Charge transfer with three strictly correlated electrons on 6 sites of a square lattice

A finite lattice model has three electrons, at most one per site. The sites are A (2,0), B (3,0), C (1,1), D (2,1), E (0,2), F (1,2):

      A B
    C D
  E F

The Coulomb pair energy 60/r is rounded to w = 60, 42, 27, 21, 17 at squared distances r² = 1, 2, 5, 8, 13. For 0 ≤ x ≤ 0.9 the mean occupations are ρ = A 0.4, B x, C 1 − x, D x, E 0.9 − x, F 0.7. A plan is a mixture of configurations (lists of occupied sites) with these means, and V(x) is the least mean repulsion of any plan.

The pair energies are
   B  C  D  E  F
A 60 42 60 21 27
B    27 42 17 21
C       60 42 60
D          27 42
E             60

Lower bounds. For a potential u on the sites, let c be the least of repulsion minus summed u over the 20 configurations. Averaging over a plan gives V(x) ≥ c + Σ u_i ρ_i(x), a line of slope u_B + u_D − u_C − u_E. Each u below is optimal at the stated x, and a configuration that attains c is in brackets.
1. At x = 0, u = (21, 0, 78, 45, 54, 78) has c = 105 − 153 = −48 (ACE) and Σuρ = 189.6 − 87x, so V ≥ 141.6 − 87x.
2. At x = 0.9, u = (78, 54, 45, 78, 0, 21) has c = 129 − 177 = −48 (ABC) and Σuρ = 90.9 + 87x, so V ≥ 42.9 + 87x.
3. Lines 1 and 2 cross at x ≈ 0.57, where u = (21, 0, 45, 42, 24, 48) has c = 105 − 90 = 15 (ACE) and Σuρ = 108.6 − 27x, so V ≥ 123.6 − 27x.
4. Lines 2 and 3 cross at x ≈ 0.71, where u = (48, 24, 42, 45, 0, 21) has c = 129 − 114 = 15 (ABC) and Σuρ = 75.9 + 27x, so V ≥ 90.9 + 27x.
5. Lines 3 and 4 cross at x ≈ 0.61, where u = (48, 24, 45, 45, 0, 24) has c = 129 − 117 = 12 (ABC) and Σuρ = 81 + 24x, so V ≥ 93 + 24x.

Upper bounds. At both ends, and wherever the highest line changes, a plan attains it:
x = 0: 0.6 CEF + 0.3 ACE + 0.1 ACF costs 0.6·162 + 0.3·105 + 0.1·129 = 141.6.
Lines 1 and 3, x = 18/60 = 0.3: 0.3 ACE + 0.3 BCF + 0.3 DEF + 0.1 ACF costs 0.3·105 + 0.3·108 + 0.3·129 + 0.1·129 = 115.5.
Lines 3 and 5, x = 30.6/51 = 0.6: 0.6 BDF + 0.3 ACE + 0.1 ACF costs 0.6·105 + 0.3·105 + 0.1·129 = 107.4.
Lines 5 and 4, x = 2.1/3 = 0.7: 0.6 BDF + 0.2 ACE + 0.1 ABC + 0.1 ADF costs 0.6·105 + 0.2·105 + 0.1·129 + 0.1·129 = 109.8.
Lines 4 and 2, x = 48/60 = 0.8: 0.6 BDF + 0.2 ABC + 0.1 ADE + 0.1 ADF costs 0.6·105 + 0.2·129 + 0.1·108 + 0.1·129 = 112.5.
x = 0.9: 0.6 BDF + 0.2 ABD + 0.1 ABC + 0.1 ADF costs 0.6·105 + 0.2·162 + 0.1·129 + 0.1·129 = 121.2.
Mixing neighbouring plans attains it in between, so V is exact throughout. Its greatest sag below its end-to-end chord is 20.6, and relative to that the largest gap was 78% with 2 lines, 27% with 3 and 1.4% with 4.

At a kink two potentials are optimal, so their difference stops a combination of counts n from fluctuating:
x | slope | in every optimal plan
0.3 | −87 → −27 | 10n(AB) + 9n(D) − n(C) = 9, and also n(ABD) = 1
0.6 | −27 → 24 | 17n(A) + 16n(B) + 9n(D) + 8n(C) = 25, and also n(AB) = 1
0.7 | 24 → 27 | n(CF) = 1
0.8 | 27 → 87 | 11n(D) + 10n(AB) + n(C) = 21, and also n(ABD) = 2
For any bias b between −87 and −27, V(x) − bx is least at x = 0.3.